Delsarte–Yudin and Cohn–Woo three-point bounds for 16 particles on the sphere S² with the logarithmic repulsion −ln r

N = 16 classical particles lie on the unit sphere in ℝ³, and r is the chord between two. The energy E sums −ln r over all 120 pairs, and E₀ is its minimum.

Bounds are rounded outwards (lower ones down, upper ones up). The percentages that pairs and triples leave or close come from the printed bounds, and shares of the slack are rounded so that they add up.

With t = x·y = 1 − r²/2, a pair has f(t) = −½ ln(2 − 2t). The zonal polynomials of S² are P₁ = t, P₂ = (3t² − 1)/2, P₃ = (5t³ − 3t)/2, P₄ = (35t⁴ − 30t² + 3)/8, P₅ = (63t⁵ − 70t³ + 15t)/8, P₆ = (231t⁶ − 315t⁴ + 105t² − 5)/16, … By the addition theorem, each structure factor S_k = 1 + (1/8) Σ_pairs P_k(t) is a sum of squares. For h = Σ c_k P_k,
E = 128 c₀ − 8 h(1) + Σ_pairs (f − h) + 8 Σ_(k≥1) c_k S_k,
so E₀ ≥ 128 c₀ − 8 h(1) if h ≤ f and c₁, c₂, … ≥ 0.

Where should h touch f? The uniform moments are ⟨t^j⟩ = 0, 1/3, 0, 1/5, 0, 1/7, … If S₁ to S_m vanished, a particle's 15 partners would have Σ t^j = 16⟨t^j⟩ − 1 = −1, 13/3, −1, 11/5, −1, 9/7, … up to j = m. Rule m, the Gauss or Radau quadrature for these sums, puts w partners at each root t of a polynomial. As f's derivatives are nonnegative, its Hermite interpolant there is an h ≤ f. Each has c_k ≥ 0, and proves E₀ ≥ 8 Σ w f. The last column is the rule's own 1 + Σ w P_(m+1)(t), which no real configuration can make negative. All entries are calculated from the unrounded t and w.
m | polynomial | t (w) | f(t) | lower bound | S_(m+1)
1 | 15t + 1 | −1/15 (15) | −0.3788 | −45.47 | −6.4
2 | (t + 1)(21t − 5) | −1 (3.69), 5/21 (11.31) | −0.6931, −0.2106 | −39.53 | −6.3
3 | 18t² + 3t − 5 | −0.617 (7.27), 0.450 (7.73) | −0.5868, −0.04742 | −37.045 | −3.6
4 | (t + 1)(25t² − 4t − 5) | −1 (1.56), −0.374 (7.29), 0.534 (6.15) | −0.6931, −0.5056, 0.03555 | −36.379 | −2.7
5 | 35t³ + 15t² − 15t − 3 | −0.823 (3.53), −0.181 (6.21), 0.575 (5.26) | −0.6468, −0.4298, 0.08163 | −36.1705 | 0
The rule for m = 6 is the same. Rule 5 has S₇ = 5.6, S₈ = 1.3, S₉ = −1.5, S₁₀ = 0.96, S₁₁ = 0.23. Imposing S_k ≥ 0 up to k = 20 gives −36.1503.

For an explicit h of degree 5, round the nodes to −0.8, −0.8, −0.2, −0.2, 0.6, 0.6 (doubled where h is tangent). Calculated unrounded and shown to 6 decimals, f's divided differences are
order 0: −0.640467, −0.640467, −0.437734, −0.437734, 0.111572, 0.111572
order 1: 0.277778, 0.337888, 0.416667, 0.686633, 1.25
order 2: 0.100183, 0.131298, 0.337458, 0.704209
order 3: 0.051859, 0.147256, 0.45844
order 4: 0.068141, 0.222274
order 5: 0.110095
h = −0.640467 + 0.277778(t + 0.8) + 0.100183(t + 0.8)² + 0.051859(t + 0.8)²(t + 0.2) + 0.068141(t + 0.8)²(t + 0.2)² + 0.110095(t + 0.8)²(t + 0.2)²(t − 0.6)
= −0.347436 + 0.491341t + 0.231511t² + 0.201352t³ + 0.222274t⁴ + 0.110095t⁵
= −0.225811 + 0.659336 P₁ + 0.281354 P₂ + 0.129472 P₃ + 0.050805 P₄ + 0.01398 P₅.
Here f − h = (t + 0.8)²(t + 0.2)²(t − 0.6)² f⁽⁶⁾(ξ)/720 ≥ 0, h(1) = 0.909136 and E₀ ≥ −36.177.

Could real particles follow rule 5? Call its shells A, B, C. The polynomials ℓ_a = Σ ℓ_ak P_k that are 1 on shell a and 0 on the others are 0.2554 − 0.4394 P₁ + 0.743 P₂, 0.2885 − 0.5099 P₁ − 1.3734 P₂, 0.4561 + 0.9493 P₁ + 0.6304 P₂. Sums of their products would be uniform averages, so a pair in shell c, at t, would carry 16 Σ ℓ_ak ℓ_bk P_k(t)/n_k − ℓ_a(1)δ_bc − ℓ_b(1)δ_ac triangles with the other sides a and b, where n_k = 1, 3, 5 counts harmonics. The table uses the unrounded t and ℓ, and takes each triangle on one of its sides.
ab on c | Gram determinant | count
AA on A | −2.145 | −0.011
AB on A | −0.632 | 0.107
AC on A | 0.094 | 2.431
BB on A | 0.203 | 3.303
BC on A | 0.131 | 2.801
CC on A | −0.884 | 0.029
BB on B | 0.89 | 1.549
BC on B | 0.641 | 1.786
CC on B | 0.185 | 1.885
CC on C | 0.388 | 2.017
The count is negative for AA on A. The count is positive, although a negative determinant forbids the triangle, for AB on A and CC on A.

For three distinct particles x, y, z let u = x·y, v = x·z, p = y·z − uv and q = (1 − u²)(1 − v²). The zonal polynomials of the azimuths about x become Q₀ = 1, Q₁ = p, Q₂ = 2p² − q, Q₃ = 4p³ − 3pq, Q₄ = 8p⁴ − 8p²q + q², Q₅ = 16p⁵ − 20p³q + 5pq², … Averaged over triples, M_k[i, j] = 14⟨u^i v^j Q_k⟩ + ⟨u^(i+j) (1 − u²)^k⟩ is positive semidefinite, by the same addition theorem, and the Gram determinant requires q ≥ p². A semidefinite program adds this up to total degree D, and interval arithmetic verifies its bound.
D | moments | nearest shells t (w) with w > 0.06, uncertified | lower bound | seconds
10 | 66 | …, −0.66 (0.9), −0.36 (1.4), −0.18 (3.7), 0.05 (1.3), 0.58 (5) | no gain | 0.96
12 | 101 | …, −0.39 (1.5), −0.17 (3.5), −0.03 (1.3), 0.26 (0.3), 0.58 (5) | −36.1487 | 2.7
14 | 146 | …, −0.23 (3), −0.05 (2.3), 0.45 (0.9), 0.59 (4.2), 0.69 (0.1) | −36.1365 | 3.6
16 | 203 | …, −0.17 (3.4), −0.03 (1.4), 0.46 (1.2), 0.59 (3.7), 0.67 (0.4) | −36.1265 | 14

The best of 1000 numerical descents has, numerically, the point group T, 2 kinds of site (12 + 4) and the Delaunay coordinations 5 (×12), 6 (×4). Its pairs lie at t = −0.892 (×6), −0.858 (×12), −0.763 (×6), −0.444 (×12), −1/3 (×6), −0.193 (×12), −0.182 (×12), 0.022 (×12), 0.461 (×12), 0.590 (×12), 0.604 (×12), 0.656 (×6), where f = −0.6655, −0.6563, −0.6302, −0.5304, −0.4904, −0.4347, −0.4300, −0.3354, −0.03786, 0.09917, 0.1164, 0.1865 (at the unrounded t). Its verified energy gives −36.1265 ≤ E₀ ≤ −36.1061. Random positions average −23.18, so the correlation energy (the amount that the upper bound saves) is 12.93. Pairs alone leave 0.34% of the correlation energy. Triples close 0% of that at D = 10, 3.6% at D = 12, 31.2% at D = 14 and 53.8% at D = 16, leaving 0.16%.

At D = 16 the gain over pairs (uncertified) falls to 92% without M₀, 2% without M₁, 38% without M₂, 33% without M₃, 61% without M₄ and 57% without M₅. It stays above 95% without q ≥ p². These tests don't cover the other constraints. S₁ to S₉ are 0, 0.00033, 0.0020, 0.0020, 0.0072, 0.68, 4.4, 1.0, 0.16 in the relaxed optimum (where 0 means under 10⁻⁴) and 0, 0, 0.0097, 0.0058, 0, 0.87, 4.1, 0.80, 0.50 in the trial. On the trial, the certificate's slack comes from penalized triangles (33%), M₃ (19%), M₄ (17%), M₁ (17%), M₂ (7%) and smaller terms (7%). No pair's slack can exceed the gap, so interval bounds on it show that a ground state has every r ≥ 0.42.